Critical couplings of the finite-range well 1 + 4r⁴, from Birman–Schwinger traces

In the continuum in three dimensions, H = −∇² − g v(r) (ħ = 1, mass ½), with v(r) = 1 + 4r⁴ for r < 1 and v = 0 beyond. Bound states with ℓ = 3 appear at couplings g₁ < g₂ < …. Bound the first two from the sums Tₙ = Σⱼ gⱼ⁻ⁿ, then repeat for ℓ = 4 and for ℓ = 5.

Bounds are rounded outwards (lower ones down, upper ones up). Percentages come from the printed numbers.

At zero energy the radial function is r³f, with f″ + 8f′/r = −g v f and f(0) = 1. It joins 1/r⁴ at r = 1 when the Jost function D(g) = f(1) + f′(1)/7 vanishes. In f = Σ(−g)ⁿfₙ, with f₀ = 1, the step from v fₙ to fₙ₊₁ turns r^p into r^(p+2)/((p + 2)(p + 9)). With D = Σ(−g)ⁿdₙ, so that dₙ₊₁ = ∫₀¹ r v fₙ dr/7:

v f₀ = 1 + 4r⁴
f₁ = r²/18 + 2r⁶/39
d₁ = 1/14 + 2/21 = 1/6 ≈ 0.1666667
v f₁ = r²/18 + 32r⁶/117 + 8r¹⁰/39
f₂ = r⁴/792 + 4r⁸/1755 + 2r¹²/2223
d₂ = 1/504 + 4/819 + 2/819 = 61/6552 ≈ 0.009310134
v f₂ = r⁴/792 + 283r⁸/38610 + 334r¹²/33345 + 8r¹⁶/2223
f₃ = r⁶/61776 + 283r¹⁰/6563700 + 167r¹⁴/4901715 + 4r¹⁸/500175
d₃ = 1/33264 + 283/2702700 + 167/1633905 + 4/140049 ≈ 0.0002655432
d₄ ≈ 4.638183×10⁻⁶, d₅ ≈ 5.497334×10⁻⁸, d₆ ≈ 4.724148×10⁻¹⁰

Decimals are shown rounded, and later steps use unrounded values. D is the determinant Π(1 − g/gⱼ) of a positive kernel, so T₁ = d₁, T₂ = d₁T₁ − 2d₂, and so on by Newton's identities:

T₂ = 1/36 − 61/3276 = 5/546 ≈ 0.009157509
T₃ = 5/3276 − 61/39312 + 1145423/1437836400 = 1777/2304225 ≈ 0.0007711920
T₄ ≈ 0.00012853201 − 0.00008525764 + 0.00004425720 − 0.00001855273 ≈ 0.00006897884
T₅ ≈ 6.250122×10⁻⁶, T₆ ≈ 5.681230×10⁻⁷

Positivity means Tₙ^(−1/n) < g₁ < Tₙ₋₁/Tₙ. By Bonferroni's inequalities, the first zero of D cut off at order n is a lower bound for odd n and an upper one for even n. A validated node count gives 10.988949 < g₁ < 10.988950, and brackets give each printed bound's relative error, from the middle of that interval.

n | Tₙ^(−1/n) | Tₙ₋₁/Tₙ | zero at order n
1 | 6.0 (45%) | none | 6.0 (45%)
2 | 10.44 (5.0%) | 18.2 (66%) | none
3 | 10.904 (0.77%) | 11.88 (8.1%) | 9.9 (9.9%)
4 | 10.972 (0.15%) | 11.19 (1.8%) | 11.24 (2.3%)
5 | 10.9855 (0.031%) | 11.037 (0.44%) | 10.968 (0.19%)
6 | 10.98819 (0.0069%) | 11.002 (0.12%) | 10.9905 (0.014%)

Four traces also define a 2×2 Ritz problem, (T₁ − gT₂)(T₃ − gT₄) = (T₂ − gT₃)², or g² − 120.0492g + 1209.407 = 0. Its roots G₁ ≈ 11.1007 and G₂ ≈ 108.95 give g₁ ≤ 11.11, 1.7 times closer than T₃/T₄, and g₂ ≤ 109.0. Taking G₂⁻⁴ ≈ 7.10×10⁻⁹ out of T₄ raises that trace's bound from 10.97289 to g₁ ≥ 10.97317, which removes 1.7% of its error. Taking G₁⁻² ≈ 0.0081152 out of T₂ gives g₂ ≥ 30.9, which is 23% below the node count's g₂ ≈ 40.361.

For ℓ = 4, the divisor is (p + 2)(p + 11) and D = f(1) + f′(1)/9:
v f₀ = 1 + 4r⁴
f₁ = r²/22 + 2r⁶/45
d₁ = 1/18 + 2/27 = 7/54 ≈ 0.1296296
v f₁ = r²/22 + 112r⁶/495 + 8r¹⁰/45
f₂ = r⁴/1144 + 14r⁸/8415 + 2r¹²/2835
d₂ = 1/792 + 14/4455 + 2/1215 = 647/106920 ≈ 0.006051253
v f₂ = r⁴/1144 + 1129r⁸/218790 + 3902r¹²/530145 + 8r¹⁶/2835
f₃ = r⁶/102960 + 1129r¹⁰/41570100 + 1951r¹⁴/85353345 + 4r¹⁸/688905
d₃ = 1/61776 + 1129/19691100 + 1951/33399135 + 4/229635 ≈ 0.0001493567
d₄ ≈ 2.306976×10⁻⁶
T₂ = 49/2916 − 647/53460 = 377/80190 ≈ 0.004701334
T₃ = 2639/4330260 − 4529/5773680 + 46691279/104205301200 ≈ 0.0002730806
T₄ ≈ 0.00003539934 − 0.00002844896 + 0.00001936105 − 9.227906×10⁻⁶ ≈ 0.00001708352
Then g² − 162.0750g + 2315.576 = 0, so 15.554 ≤ g₁ ≤ 15.84 and, from T₂, 37.4 ≤ g₂ ≤ 146.3.

For ℓ = 5, the divisor is (p + 2)(p + 13) and D = f(1) + f′(1)/11:
v f₀ = 1 + 4r⁴
f₁ = r²/26 + 2r⁶/51
d₁ = 1/22 + 2/33 = 7/66 ≈ 0.1060606
v f₁ = r²/26 + 128r⁶/663 + 8r¹⁰/51
f₂ = r⁴/1560 + 16r⁸/12597 + 2r¹²/3519
d₂ = 1/1144 + 16/7293 + 2/1683 = 745/175032 ≈ 0.004256365
v f₂ = r⁴/1560 + 161r⁸/41990 + 4910r¹²/869193 + 8r¹⁶/3519
f₃ = r⁶/159120 + 23r¹⁰/1259700 + 491r¹⁴/30421755 + 4r¹⁸/918459
d₃ = 1/102960 + 161/4618900 + 2455/66927861 + 4/348381 ≈ 0.00009273226
d₄ ≈ 1.286075×10⁻⁶
T₂ = 49/4356 − 745/87516 = 439/160446 ≈ 0.002736123
T₃ = 3073/10589436 − 5215/11552112 + 22342939/80313433200 ≈ 0.0001169591
T₄ ≈ 0.00001240475 − 0.00001164594 + 9.835240×10⁻⁶ − 5.144301×10⁻⁶ ≈ 5.449749×10⁻⁶
Then g² − 209.4469g + 3992.953 = 0, so 20.697 ≤ g₁ ≤ 21.22 and, from T₂, 44.1 ≤ g₂ ≤ 189.

In these two cases node counts give g₁ ≈ 15.593 and 20.775, and g₂ ≈ 50.250 and 60.656, so g₂/g₁ goes from 3.67 to 3.22 and 2.92. Bargmann's 1/T₁ now falls short of g₁ by 51% and 55%, and T₂^(−1/2) by 6.5% and 8.0%. Since 21.22 < 30.9, the first ℓ = 5 level binds before the second ℓ = 3 level.